Local energies for the three-state quantum Potts model on a square

The bonds ⟨ij⟩ are 1–2, 1–4, 2–3, 3–4. Each site has one of three colours. A bond with equal colours has energy J, and each change of one site's colour has amplitude −h. Enclose the lowest eigenvalue E₀ for
  (a) J = −3; h = 1
  (b) J = −1; h = 1
  (c) J = 6; h = 1

Bounds are rounded outwards (lower ones down, upper ones up). Percentages come from the rounded numbers as printed.

(a) No off-diagonal element is positive, so by Perron–Frobenius some ground state is nonnegative and has every symmetry. Up to the site permutations (1 2 3 4) and (1 3), and renaming the colours, the amplitudes (with their weights) are ψ₁ on AAAA (3), ψ₂ on AAAB (24), ψ₃ on AABB (12), ψ₄ on AABC (24), ψ₅ on ABAB (6), ψ₆ on ABAC (12). The weight w counts the configurations that share an amplitude. H is symmetric for the squared norm Σ wψ², and ⟨H⟩ = Σ wψ(Hψ)/Σ wψ². On the amplitudes, H acts as
  (Hψ)₁ = −12ψ₁ − 8ψ₂
  (Hψ)₂ = −ψ₁ − 7ψ₂ − 2ψ₃ − 2ψ₄ − ψ₅ − ψ₆
  (Hψ)₃ = −4ψ₂ − 6ψ₃ − 4ψ₄
  (Hψ)₄ = −2ψ₂ − 2ψ₃ − 5ψ₄ − 2ψ₆
  (Hψ)₅ = −4ψ₂ − 4ψ₆
  (Hψ)₆ = −2ψ₂ − 4ψ₄ − 2ψ₅
The row sums are −20, −14, −14, −11, −8, −8, so E₀ ≥ −20 (Gershgorin).

For any positive ψ, the lowest level is a weighted average of the entry-by-entry ratios Hψ/ψ, as the overlap of ψ with that nonnegative ground state shows. So the least ratio is a lower bound (Barta), while ⟨H⟩ is an upper bound. ψ = (6, 2, 2, 1, 1, 1) gives Hψ = (−88, −28, −24, −15, −12, −10), with ratios of about −14.67, −14, −12, −15, −12, −10. The least gives E₀ ≥ −15, and ⟨H⟩ = (−1584 − 1344 − 576 − 360 − 72 − 120)/(108 + 96 + 48 + 24 + 6 + 12) = −676/49 ≤ −13.7959.

ψ = (18, 5, 4, 3, 2, 2) gives Hψ = (−256, −71, −56, −37, −28, −26), with ratios of about −14.22, −14.2, −14, −12.33, −14, −13. The least gives E₀ ≥ −128/9 ≥ −14.2223, and ⟨H⟩ = (−13824 − 8520 − 2688 − 2664 − 336 − 624)/(972 + 600 + 192 + 216 + 24 + 48) = −796/57 ≤ −13.9649.

ψ = (59, 15, 11, 7, 6, 5) gives Hψ = (−828, −211, −154, −97, −80, −70), with ratios of about −14.03, −14.07, −14, −13.86, −13.33, −14. The least gives E₀ ≥ −211/15 ≥ −14.0667, and ⟨H⟩ = (−146556 − 75960 − 20328 − 16296 − 2880 − 4200)/(10443 + 5400 + 1452 + 1176 + 216 + 300) ≤ −14.0211.

Hence −14.0667 ≤ E₀ ≤ −14.0211, a gap of 2.3% of the trial energy's depth below the best unsymmetrized configuration (at −12). Numerically (uncertified) E₀ ≈ −14.0219, so the lower bound has 98% of the slack.

(b) Now
  (Hψ)₁ = −4ψ₁ − 8ψ₂
  (Hψ)₂ = −ψ₁ − 3ψ₂ − 2ψ₃ − 2ψ₄ − ψ₅ − ψ₆
  (Hψ)₃ = −4ψ₂ − 2ψ₃ − 4ψ₄
  (Hψ)₄ = −2ψ₂ − 2ψ₃ − 3ψ₄ − 2ψ₆
  (Hψ)₅ = −4ψ₂ − 4ψ₆
  (Hψ)₆ = −2ψ₂ − 4ψ₄ − 2ψ₅
The row sums are −12, −10, −10, −9, −8, −8, so E₀ ≥ −12.

ψ = (6, 4, 4, 4, 3, 3) gives Hψ = (−56, −40, −40, −34, −28, −30), with ratios of about −9.33, −10, −10, −8.5, −9.33, −10. The least gives E₀ ≥ −10, and ⟨H⟩ = (−1008 − 3840 − 1920 − 3264 − 504 − 1080)/(108 + 384 + 192 + 384 + 54 + 108) = −1936/205 ≤ −9.4439.

ψ = (10, 7, 7, 6, 5, 5) gives Hψ = (−96, −67, −66, −56, −48, −48), with ratios of about −9.6, −9.57, −9.43, −9.33, −9.6, −9.6. The least gives E₀ ≥ −48/5 = −9.6, and ⟨H⟩ = (−2880 − 11256 − 5544 − 8064 − 1440 − 2880)/(300 + 1176 + 588 + 864 + 150 + 300) = −5344/563 ≤ −9.4920.

ψ = (76, 52, 51, 43, 38, 37) gives Hψ = (−720, −495, −482, −409, −356, −352), with ratios of about −9.47, −9.52, −9.45, −9.51, −9.37, −9.51. The least gives E₀ ≥ −495/52 ≥ −9.5193, and ⟨H⟩ = (−164160 − 617760 − 294984 − 422088 − 81168 − 156288)/(17328 + 64896 + 31212 + 44376 + 8664 + 16428) ≤ −9.4937.

Hence −9.5193 ≤ E₀ ≤ −9.4937, a gap of 0.47% of the trial energy's depth below the best unsymmetrized configuration (at −4). Numerically E₀ ≈ −9.4939, so the lower bound has over 99% of the slack.

(c) Now
  (Hψ)₁ = 24ψ₁ − 8ψ₂
  (Hψ)₂ = −ψ₁ + 11ψ₂ − 2ψ₃ − 2ψ₄ − ψ₅ − ψ₆
  (Hψ)₃ = −4ψ₂ + 12ψ₃ − 4ψ₄
  (Hψ)₄ = −2ψ₂ − 2ψ₃ + 4ψ₄ − 2ψ₆
  (Hψ)₅ = −4ψ₂ − 4ψ₆
  (Hψ)₆ = −2ψ₂ − 4ψ₄ − 2ψ₅
The row sums are 16, 4, 4, −2, −8, −8, so E₀ ≥ −8.

ψ = (1, 2, 1, 2, 6, 5) gives Hψ = (8, 4, −4, −8, −28, −24), with ratios of about 8, 2, −4, −4, −4.67, −4.8. The least gives E₀ ≥ −24/5 = −4.8, and ⟨H⟩ = (24 + 192 − 48 − 384 − 1008 − 1440)/(3 + 96 + 12 + 96 + 216 + 300) = −888/241 ≤ −3.6846.

ψ = (2, 4, 3, 6, 20, 17) gives Hψ = (16, −13, −4, −24, −84, −72), with ratios of about 8, −3.25, −1.33, −4, −4.2, −4.24. The least gives E₀ ≥ −72/17 ≥ −4.2353, and ⟨H⟩ = (96 − 1248 − 144 − 3456 − 10080 − 14688)/(12 + 384 + 108 + 864 + 2400 + 3468) = −820/201 ≤ −4.0796.

ψ = (4, 14, 9, 22, 78, 66) gives Hψ = (−16, −56, −36, −90, −320, −272), with ratios of about −4, −4, −4, −4.09, −4.10, −4.12. The least gives E₀ ≥ −136/33 ≥ −4.1213, and ⟨H⟩ = (−192 − 18816 − 3888 − 47520 − 149760 − 215424)/(48 + 4704 + 972 + 11616 + 36504 + 52272) ≤ −4.1049.

Hence −4.1213 ≤ E₀ ≤ −4.1049, a gap of 0.40% of the trial energy's depth below the best unsymmetrized configuration (at 0). Numerically E₀ ≈ −4.1050, so the lower bound has over 99% of the slack.